Eight spin-½ electrons on Haldane's sphere at 2l = 10 with softened Coulomb repulsion, total spin 1

N = 8 spin-½ electrons share the 11 orbitals of one Landau level on a sphere, a finite shell with l = 5. That is one flux quantum below the value 2l = (3/2) N − 1 of the singlet ν = 2/3 state. With n_m the number of pairs of angular momentum 2l − m (spin triplets for odd m, singlets otherwise), and Haldane's pseudopotentials V_m as coefficients,
H = 0.5789 n₀ + 0.4248 n₁ + 0.3506 n₂ + 0.3079 n₃ + 0.2807 n₄ + 0.2622 n₅ + 0.2492 n₆ + 0.24 n₇ + 0.2338 n₈ + 0.2299 n₉ + 0.228 n₁₀.
These are the rounded values for 1/√(r² + 1) (in units of e²/εℓ) in the n = 0 Landau level, with r the chord in magnetic lengths ℓ and radius √5. There is no neutralizing background. Bound the lowest energy E with total spin S = 1.

Bounds are rounded outwards (lower ones down, upper ones up), and the certificate's constant down. Gaps come from the printed numbers.

The 11 numbers n_m ≥ 0 sum to 28, of which S(S + 1)/2 + 3N(N − 2)/8 = 19 are triplets. Spread evenly over the pair states they give 9.663, the mean energy of all 50,820 states with S = S_z = 1. The best S = 1 vector in 4,036 occupation states (0.3 s) gives E ≤ 8.886. Gaps to the upper bound are given as shares of the 0.777 gained below that mean.

Minimizing ⟨H⟩ over mean n_m, under conditions that every state obeys, bounds E from below. The rank-k density multipole has the square G_k = 8 + 2 Σ R_k(m) n_m ≥ 0, where the 6j symbol in R_k(m) = 11(−1)^m{5 5 10−m; 5 5 k} makes it a polynomial in x = (10 − m)(11 − m)/60 − 1: R₁ = x, R₂ = (60 x² + x − 20)/39. The spin density gives G′_k = 24 + 2 (Σ_triplet − 3 Σ_singlet) R_k n_m ≥ 0.
With G₁ alone, the minimum 8.372 has n₃ = 246/13, n₄ = 9 and n₅ = 1/13, where R₁ ≈ −0.067, −0.300, −0.500 and G₁ = 0.
With G₁ and G₂ alone, the minimum 8.748 has n₁ ≈ 2.01, n₂ = 9, n₃ = 545/51 and n₉ = 208/33, where R₂ ≈ −0.115, −0.446, −0.508, 0.900 and G₁ = G₂ = 0.
With G₁, …, G₃ alone, the minimum 8.806 has n₁ ≈ 3.57, n₂ = 9, n₃ ≈ 5.87, n₅ = 20/13 and n₇ ≈ 8.03, where R₃ ≈ −0.462, −0.338, 0.062, 0.462, −0.047 and G₁ = G₂ = G₃ = 0.
With G₁, …, G₁₀ alone, the minimum 8.807 has n₁ = 62/17, n₂ = 225/26, n₃ ≈ 6.32, n₅ = 14/13, n₆ = 9/26 and n₇ = 175/22, where R₉ ≈ −0.001, 0.008, −0.038, −0.288, 0.462, −0.462 and G₁ = G₂ = G₃ = G₉ = 0.
Each row gives the bound, and the multipole that its minimum violates most (relative to its constant term), both from unrounded n_m.
conditions | E ≥ | gap | worst multipole | time
G_k, k ≤ 1 | 8.372 | 66% | G₂ = −18 | <1 ms
G_k, k ≤ 2 | 8.748 | 18% | G₃ = −8.7 | 1 ms
G_k, k ≤ 3 | 8.806 | 10% | G′₆ = −4.9 | 1 ms
G_k, k ≤ 4 | 8.806 | 10% | G′₆ = −4.9 | 1 ms
G_k, k ≤ 5 | 8.806 | 10% | G′₆ = −4.9 | 1 ms
G_k, k ≤ 6 | 8.806 | 10% | G′₆ = −4.9 | 2 ms
G_k, k ≤ 8 | 8.806 | 10% | G′₆ = −4.9 | 2 ms
G_k, k ≤ 10 | 8.807 | 10% | G′₆ = −5.2 | 3 ms
all G_k, G′_k | 8.809 | 9.9% | all ≥ 0 | 6 ms
Onsager's choice, subtracting the potential's own multipole expansion, gives 8.749 (gap 18%).

A rounded certificate for the full linear program subtracts
0.0872 G₁ + 0.0321 G₂ + 0.007 G₃ + 0.0005 G′₆ + 0.0015 (triplets − 19)
from H, leaving the constant −0.99390 and pair energies ≥ 0.35008. So E ≥ 28·0.35008 − 0.99390 ≥ 8.808. The best trial state's excess of 0.078 over that sits, by unrounded values, in G₂ (44%), G₃ (28%), G′₆ (8%), G₁ (8%) and n₄ (6%), with the other 6% in smaller terms. The unrounded certificate, which isn't printed, proves the stronger 8.809.

For cubic O, O†O + OO† has no three-body part, so it constrains the n_m too. Its positivity for O = a†a†a† (T1: 25 blocks up to 4×4, 40 ms) leaves the bound as it is. Adding O = a†a†a (T2: 31 blocks up to 11×11, 0.1 s) gives 8.849 (gap 4.8%). In all, 8.849 ≤ E ≤ 8.886, with the lower bound from the run with T2, whose own certificate isn't printed.

The mean n_m for m ≤ 9 at each optimum, and the structure factor from all the unrounded n_m (uncertified):
m | x | spread evenly | linear program | + T1, T2 | best trial
0 | 0.83 | 2.86 | 0 | 0.00 | 0.05
1 | 0.50 | 6.56 | 3.68 | 5.61 | 6.11
2 | 0.20 | 2.32 | 9.00 | 4.83 | 4.91
3 | −0.07 | 5.18 | 5.08 | 5.96 | 4.17
4 | −0.30 | 1.77 | 0 | 2.33 | 2.63
5 | −0.50 | 3.80 | 3.65 | 3.23 | 4.21
6 | −0.67 | 1.23 | 0 | 1.04 | 1.02
7 | −0.80 | 2.42 | 5.34 | 2.58 | 3.11
8 | −0.90 | 0.68 | 0 | 0.64 | 0.33
9 | −0.97 | 1.04 | 1.25 | 1.62 | 1.39
G_k/8 for k = 1, …, 10, linear program: 0, 0, 0, 1.02, 2.00, 1.13, 0.97, 0.90, 0.24, 0.24.
+ T1, T2: 0.00, 0.06, 0.24, 1.06, 0.92, 0.84, 0.80, 0.81, 0.79, 0.58.
Best trial: 0.01, 0.13, 0.39, 0.66, 0.90, 1.02, 1.00, 0.87, 0.68, 0.50.

The same conditions, spin by spin:
S | E ≥ | E ≤
0 | 8.849 | 8.890
1 | 8.849 | 8.886
2 | 8.850 | 8.905
3 | 8.855 | 8.924
4 | 8.877 | 8.943
No spin is excluded for the ground state. A Zeeman term −B S_z forces S = 4 when B > 0.088.